Density-matrix bounds for carbamic acid (CH₃NO₂) as it twists about C–O1, (6e, 6o)

The model geometry is planar Cs, with these bond lengths in Å: C–N 1.35; C–O1 1.35; C–O2 1.20; N–H1 1.00; N–H2 1.00; O1–H3 0.97. Angles: O1–C–N 111°, O2–C–N 126°, H1–N–C 119°, H2–N–C 120°, H3–O1–C 109°. Dihedrals: O1–C–N–H1 180°, H3–O1–C–N 180°. From there the two halves turn rigidly about C–O1, until the dihedral N–C–O1–H3 is θ = 0°, 30°, 60°, 90°, 120°, 150° and 180°. At each point H is the Coulomb Hamiltonian of 6 electrons in the 6 natural orbitals of a singlet CASSCF/def2-SVP solution, with 13 inner orbitals kept full. This finite model is defined by its integrals in double precision, and its lower bounds say nothing about the continuum.

Orbitals at 180° (main atomic weights):
1: σ(C–N); N 2p 43%, C 2p 23%, C 2s 18%
2: σ(C–O1); O1 2p 56%, C 2p 27%
3: π(C–O2); O2 2p 74%, C 2p 22%
4: π*(C–N, C–O2); C 2p 55%, O2 2p 23%, non-valence 11%
5: σ*(C–O1); C 2s 32%, C 2p 23%, O1 2p 22%
6: σ*(C–N); C 2p 42%, N 2p 23%

E(θ) is H's lowest singlet eigenvalue, in millihartree (mEh) from −243.640 hartree. The correlation energy will mean its depth below the restricted Hartree–Fock solution of H that is reached from Φ, the closed-shell determinant of these orbitals with most weight in that state. How do the lower bounds hold up along this path, and do MP2 or coupled cluster fall below them?

Energy bounds are rounded outwards (lower ones down, upper ones up), and MP2, CCSD and CCSD(T) energies towards E. The bounds' gaps, and the percentages that follow, come from the printed numbers.

⟨H⟩ is linear in the one- and two-electron density matrices (the moments), so its minimum under conditions that every state obeys is a lower bound, here certified in interval arithmetic. The minimizing moments are called the optimum. With annihilators a, occupations n = a†a and their total N, ⟨B†B⟩ ≥ 0 for any linear combination B of monomials aa (D), a†a† (Q) or a†a (G). For aaa (T1) or a†aa (T2), the three-electron terms cancel in ⟨B†B + BB†⟩ ≥ 0. The moments are spin-invariant, and obey the sum rules ⟨X(N − 6)⟩ = ⟨XS_z⟩ = 0 for X = 1 or a†a.

Full CI gives the trial state Ψ, which is numerically exact, so the gaps below are the lower bounds' own slack.
θ | natural occupations | weight of Φ | correlation energy | E ≤
0° | 1.99 1.98 1.96 0.04 0.02 0.01 | 0.97 | 59.2 | −41.901
30° | 1.99 1.98 1.96 0.04 0.02 0.01 | 0.96 | 60.0 | −42.171
60° | 1.99 1.98 1.95 0.05 0.02 0.01 | 0.96 | 61.1 | −41.685
90° | 1.99 1.98 1.95 0.05 0.02 0.01 | 0.96 | 61.2 | −42.555
120° | 1.99 1.98 1.96 0.04 0.02 0.01 | 0.96 | 60.1 | −47.806
150° | 1.99 1.98 1.96 0.04 0.02 0.01 | 0.97 | 58.7 | −55.150
180° | 1.99 1.98 1.96 0.04 0.02 0.01 | 0.97 | 58.1 | −58.674

Lower bounds, with each gap as a share of the correlation energy:
θ | DQ | DQG | DQG+T1 | DQG+T1+T2
0° | −100.9 (99.7%) | −43.95 (3.5%) | −42.089 (0.32%) | −41.911 (0.017%)
30° | −102.0 (99.7%) | −44.32 (3.6%) | −42.366 (0.33%) | −42.182 (0.018%)
60° | −102.3 (99.2%) | −43.97 (3.7%) | −41.892 (0.34%) | −41.697 (0.020%)
90° | −102.7 (98%) | −44.85 (3.8%) | −42.762 (0.34%) | −42.567 (0.020%)
120° | −106.5 (98%) | −49.96 (3.6%) | −47.998 (0.32%) | −47.816 (0.017%)
150° | −111.9 (97%) | −57.112 (3.3%) | −55.321 (0.29%) | −55.160 (0.017%)
180° | −114.4 (96%) | −60.536 (3.2%) | −58.835 (0.28%) | −58.683 (0.015%)
mean seconds | 0.05 | 0.09 | 0.2 | 1.1

Next is the DQG optimum, uncertified. An eigenvalue is the least value of a condition's mean square over B with coefficients of norm 1 (– if above −10⁻⁵).
θ | DQG gap | largest difference from Ψ's occupations | T1 eigenvalue | T2 eigenvalue | gap closed by T1
0° | 2.049 | 0.0015 | −0.0017 | −0.0031 | 91%
30° | 2.149 | 0.0015 | −0.0018 | −0.0032 | 91%
60° | 2.285 | 0.0017 | −0.0019 | −0.0033 | 91%
90° | 2.295 | 0.0017 | −0.0019 | −0.0033 | 91%
120° | 2.154 | 0.0015 | −0.0019 | −0.0032 | 91%
150° | 1.962 | 0.0014 | −0.0018 | −0.0030 | 91%
180° | 1.862 | 0.0013 | −0.0017 | −0.0030 | 91%

At 60°, Ψ has the leading weights |222000⟩ 0.963, |220200⟩ 0.022, |202020⟩ 0.0061 (digits are occupations of that point's natural orbitals, in order). The DQG optimum violates T1, for example on orbitals 1 [σ(C–N)], 2 [σ(C–O1)], 3 [π(C–O2)] and 4 [π*(C–N, C–O2)]. Take B₁ = a₄↑a₃↓a₂↑ and B₂ = a₄↑a₃↑a₁↓ (braces are anticommutators).
rounded mean of | Ψ | DQG
{B₁†, B₁} = n₂↑n₃↓n₄↑ + (1−n₂↑)(1−n₃↓)(1−n₄↑) = 1 − n₂↑ − n₃↓ − n₄↑ + n₂↑n₃↓ + n₂↑n₄↑ + n₃↓n₄↑ | 0.0003 | 0.0000
{B₂†, B₂} = n₁↓n₃↑n₄↑ + (1−n₁↓)(1−n₃↑)(1−n₄↑) | 0.0002 | −0.0001
{B₁†, B₂} = [n₄↑ + (1−n₄↑)]a†₂↑a†₃↓a₃↑a₁↓ = a†₂↑a†₃↓a₃↑a₁↓ | −0.0001 | −0.0005
The last column's −0.0001 for B₂ is already impossible, and the cross term makes it worse. For B = B₁ + B₂, ⟨B†B + BB†⟩ = 0.0000 − 0.0001 − 2×0.0005 = −0.0011, against 0.0003 in Ψ. Alone, this 2×2 block, the better of two tried, gives E ≥ −43.91, closing 2.6% of the gap.

At 90°, where the DQG gap is largest in mEh, Ψ has the leading weights |222000⟩ 0.963, |220200⟩ 0.023, |202020⟩ 0.0061. The DQG optimum violates T1, for example on orbitals 1 [σ(C–N)], 2 [σ(C–O1)], 3 [π(C–O2)] and 4 [π*(C–N, C–O2)]. Take B₁ = a₄↑a₃↓a₂↑ and B₂ = a₄↑a₃↑a₁↓.
rounded mean of | Ψ | DQG
{B₁†, B₁} = n₂↑n₃↓n₄↑ + (1−n₂↑)(1−n₃↓)(1−n₄↑) = 1 − n₂↑ − n₃↓ − n₄↑ + n₂↑n₃↓ + n₂↑n₄↑ + n₃↓n₄↑ | 0.0003 | 0.0000
{B₂†, B₂} = n₁↓n₃↑n₄↑ + (1−n₁↓)(1−n₃↑)(1−n₄↑) | 0.0003 | −0.0001
{B₁†, B₂} = [n₄↑ + (1−n₄↑)]a†₂↑a†₃↓a₃↑a₁↓ = a†₂↑a†₃↓a₃↑a₁↓ | −0.0001 | −0.0005
The last column's −0.0001 for B₂ is already impossible, and the cross term makes it worse. For B = B₁ + B₂, ⟨B†B + BB†⟩ = 0.0000 − 0.0001 − 2×0.0005 = −0.0011, against 0.0004 in Ψ. Alone, this 2×2 block gives E ≥ −44.80, closing 2.2% of the gap.

That optimum also violates T2, for example on orbitals 3 [π(C–O2)], 4 [π*(C–N, C–O2)] and 5 [σ*(C–O1)]. For B = a†₅↓a₄↑a₃↓, {B†, B} = n₃↓n₄↑(1−n₅↓) + (1−n₃↓)(1−n₄↑)n₅↓ = n₅↓ + n₃↓n₄↑ − n₃↓n₅↓ − n₄↑n₅↓ has the mean 0.0001 in Ψ, but −0.0004 in that optimum. Alone, this inequality gives E ≥ −44.81, closing 1.7% of the gap.

At 180°, Ψ has the leading weights |222000⟩ 0.967, |220200⟩ 0.019, |202020⟩ 0.0060. The DQG optimum violates T2, for example on orbitals 1 [σ(C–N)], 3 [π(C–O2)], 4 [π*(C–N, C–O2)] and 5 [σ*(C–O1)]. Take B₁ = a†₅↓a₄↑a₁↑ and B₂ = a†₄↓a₄↑a₃↑.
rounded mean of | Ψ | DQG
{B₁†, B₁} = n₁↑n₄↑(1−n₅↓) + (1−n₁↑)(1−n₄↑)n₅↓ = n₅↓ + n₁↑n₄↑ − n₁↑n₅↓ − n₄↑n₅↓ | 0.0201 | 0.0188
{B₂†, B₂} = n₃↑n₄↑(1−n₄↓) + (1−n₃↑)(1−n₄↑)n₄↓ | 0.0002 | 0.0000
{B₁†, B₂} = −[n₄↑ + (1−n₄↑)]a†₁↑a†₄↓a₅↓a₃↑ = −a†₁↑a†₄↓a₅↓a₃↑ | 0.0010 | 0.0030
In the last column B₂ has a mean square of about zero, which by Cauchy–Schwarz leaves no room for such a cross term. For B = B₁ − 4B₂, ⟨B†B + BB†⟩ = 0.0188 + 16×0.0000 − 8×0.0030 = −0.0052, against 0.0153 in Ψ. Alone, this 2×2 block gives E ≥ −60.351, closing 9.9% of the gap.

That optimum also violates T1, for example on orbitals 1 [σ(C–N)], 3 [π(C–O2)], 4 [π*(C–N, C–O2)] and 5 [σ*(C–O1)]. Take B₁ = a₅↑a₃↓a₃↑ and B₂ = a₄↑a₃↑a₁↓.
rounded mean of | Ψ | DQG
{B₁†, B₁} = n₃↑n₃↓n₅↑ + (1−n₃↑)(1−n₃↓)(1−n₅↑) = 1 − n₃↑ − n₃↓ − n₅↑ + n₃↑n₃↓ + n₃↑n₅↑ + n₃↓n₅↑ | 0.0271 | 0.0256
{B₂†, B₂} = n₁↓n₃↑n₄↑ + (1−n₁↓)(1−n₃↑)(1−n₄↑) | 0.0001 | −0.0001
{B₁†, B₂} = −[n₃↑ + (1−n₃↑)]a†₃↓a†₅↑a₄↑a₁↓ = −a†₃↓a†₅↑a₄↑a₁↓ | 0.0010 | 0.0030
The last column's −0.0001 for B₂ is already impossible, and the cross term makes it worse. For B = B₁ − 5B₂, ⟨B†B + BB†⟩ = 0.0256 − 25×0.0001 − 10×0.0030 = −0.0069, against 0.0196 in Ψ. Alone, this 2×2 block gives E ≥ −60.476, closing 3.2% of the gap.

MP2, CCSD (iterated from the CISD amplitudes) and CCSD(T) are floating-point values for the same H, on the restricted Hartree–Fock solution that Φ relaxes to.
θ | HOMO–LUMO gap (hartree) | MP2 | CCSD | CCSD(T)
0° | 0.93 | −22.8 | −41.854 | −41.898
30° | 0.92 | −22.7 | −42.123 | −42.168
60° | 0.90 | −21.7 | −41.635 | −41.683
90° | 0.89 | −22.5 | −42.505 | −42.553
120° | 0.91 | −28.2 | −47.760 | −47.804
150° | 0.94 | −36.2 | −55.110 | −55.149
180° | 0.95 | −40.0 | −58.637 | −58.673
All the values shown lie above the upper bounds, and so above E.

One point's lower bound and another's upper bound enclose E(60°) − E(180°), which the trial energies put at 16.989.
conditions | at least | at most | width over that
DQG | −43.97 − (−58.674) = 14.704 | −41.685 − (−60.536) = 18.851 | 24%
DQG+T1 | −41.892 − (−58.674) = 16.782 | −41.685 − (−58.835) = 17.15 | 2.2%
DQG+T1+T2 | −41.697 − (−58.674) = 16.977 | −41.685 − (−58.683) = 16.998 | 0.12%
DQG proves that 180° is the lowest of these points in this orbital space, whereas DQ cannot rule out 0°, 30°, 60°, 90°, 120° or 150°.